The one-dimensional soft-Coulomb model of [He–H–H–H]²⁺

Three electrons on a continuous line repel by w(r) = 1/√(r² + 1), in atomic units. Fixed nuclei of charges 2, 1, 1 and 1 at x = −4, −1.5, 1.5 and 4 attract each with v(x) = −2/√((x + 4)² + 1) − 1/√((x + 1.5)² + 1) − 1/√((x − 1.5)² + 1) − 1/√((x − 4)² + 1). E is the lowest doublet, and E′ the second doublet. Nuclear repulsion is not included.

Bounds, including those on v, orbital energies and Onsager's cost, are rounded outwards (lower ones down, upper ones up). Gaps and the percentage recovered come from the printed numbers.

Cutting the line at ±12 with Neumann conditions can only lower E, and v ≥ −0.480 outside. With one, two or three electrons out there, their repulsion dropped and the rest bounded as below, the energy is at least −3.912 − 0.480 = −4.392, −2.253 − 2 × 0.480 = −3.213 or −3 × 0.480 = −1.440. So a lower bound for |x| < 12 holds on the whole line, up to −4.392.

At the nuclei, v(−4) = −2 − 1/√7.25 − 1/√31.25 − 1/√65 = −2.674, v(−1.5) = −2/√7.25 − 1 − 1/√10 − 1/√31.25 = −2.238, v(1.5) = −2/√31.25 − 1/√10 − 1 − 1/√7.25 = −2.045 and v(4) = −2/√65 − 1/√31.25 − 1/√7.25 − 1 = −1.798. Inside the cuts, orbitals 1 to 5 have energies of at least −2.253, −1.888, −1.713, −1.432, −1.204. Dropping w gives E ≥ −2 × 2.253 − 1.888 = −6.394.

Onsager: w is positive definite, so the three electrons with countercharges 1.1, 0.7, 0.6 and 0.4 at −4, −1.5, 1.5 and 4 have energy ≥ 0, self-terms included. In place of their repulsion, v becomes −0.9/√((x + 4)² + 1) − 0.3/√((x + 1.5)² + 1) − 0.4/√((x − 1.5)² + 1) − 0.6/√((x − 4)² + 1), at a cost of ½(3 + 1.1² + 0.7² + 0.6² + 0.4²)w(0) + 1.01w(2.5) + 0.42w(3) + 0.94w(5.5) + 0.44w(8) ≤ 3.341. The new levels inside the cuts give E ≥ −2 × 0.893 − 0.773 − 3.341 = −5.900, recovering 43% of w's effect (about 1.15).

A preliminary trial state gives E ≤ −5.23. Bazley's inequality w ≥ P[P(w + c)⁻¹P]⁻¹P − c holds for any projection P and shift c > 0. If P keeps the orbital products with energy under the cutoff −5.23 + 3c, all others stay at or above −5.23, and a finite matrix gives the bound. Projected singly, the pairs in the orbitals (1,1,2), even or odd under exchange, would trade means for harmonic means:
pair | number | ⟨w⟩ | 1/⟨1/(w + 0.1)⟩ − 0.1
(1,1) even | 1 | 0.698 | 0.623
(1,2) odd | 1.5 | 0.405 − 0.073 ≈ 0.332 | 0.288
(1,2) even | 0.5 | 0.405 + 0.073 ≈ 0.478 | 0.360
First order is about −6.394 + 0.698 + 1.5 × 0.332 + 0.5 × 0.478 ≈ −4.959. The cutoff −4.93 keeps 29 doublets and gives −5.250. The best trial state's main configurations in the first eight orbitals have these uncertified weights.
orbitals | energy | in that matrix's lowest state | in the best trial state
(1,1,3) | −2 × 2.253 − 1.713 = −6.219 | 0.4720 | 0.4666
(1,1,2) | −2 × 2.253 − 1.888 = −6.394 | 0.4420 | 0.4310
(1,1,4) | −2 × 2.253 − 1.432 = −5.938 | 0.0467 | 0.0472
(2,2,3) | −2 × 1.888 − 1.713 = −5.489 | 0.0122 | 0.0149
(1,2,4) | −2.253 − 1.888 − 1.432 = −5.573 | 0.0076 | 0.0093
(2,3,3) | −1.888 − 2 × 1.713 = −5.314 | 0.0048 | 0.0063
(1,3,5) | −2.253 − 1.713 − 1.204 = −5.170 | 0.0035 | 0.0049
all others | – | 0.0112 | 0.0198

Rayleigh–Ritz with walls at ±12 gives upper bounds, and gaps are relative to w's effect, 1.15.
c | cutoff | Neumann states | lower | upper | gap
0.1 | −4.93 | 29 | −5.250 | −5.231 | 1.7%
0.3 | −4.33 | 80 | −5.2433 | −5.2378 | 0.48%
0.7 | −3.13 | 307 | −5.2406 | −5.2392 | 0.12%
1.5 | −0.73 | 1431 | −5.23976 | −5.23956 | 0.017%
So −5.23976 ≤ E ≤ −5.23956. The trial state has ⟨Σw⟩ ≈ 0.993 and largest natural occupations 1.942, 0.999, 0.053, 0.004, with 1.393, 0.624, 0.611 and 0.372 electrons nearest to x = −4, −1.5, 1.5 and 4.

The same method encloses the other state.
state | bound without w (inside the cuts) | main orbitals and weight | lower | upper | minus E
second doublet | −6.219 | (1,2,2), 44% | −5.041052 | −5.040958 | [0.198508, 0.198802]

Moving the four nuclei gives:
spacings | nuclear repulsion | that plus E | E′ − E
1.5, 2, 1.5 | 3w(1.5) + w(2) + 3w(3.5) + 2w(5) = 3.3277 | [−2.93097, −2.93006] | [0.30240, 0.30413]
2, 2.5, 2 | 3w(2) + w(2.5) + 3w(4.5) + 2w(6.5) = 2.6679 | [−3.02076, −3.02006] | [0.24768, 0.24886]
2.5, 3, 2.5 | 3w(2.5) + w(3) + 3w(5.5) + 2w(8) = 2.215126 | [−3.02464, −3.02443] | [0.198508, 0.198802]
3, 3.5, 3 | 3w(3) + w(3.5) + 3w(6.5) + 2w(9.5) = 1.8889 | [−2.9970, −2.9956] | [0.15387, 0.15563]
4, 4.5, 4 | 3w(4) + w(4.5) + 3w(8.5) + 2w(12.5) = 1.4546 | [−2.9254, −2.9239] | [0.09523, 0.09711]
So along this path the total has a local minimum between (2, 2.5, 2) and (3, 3.5, 3).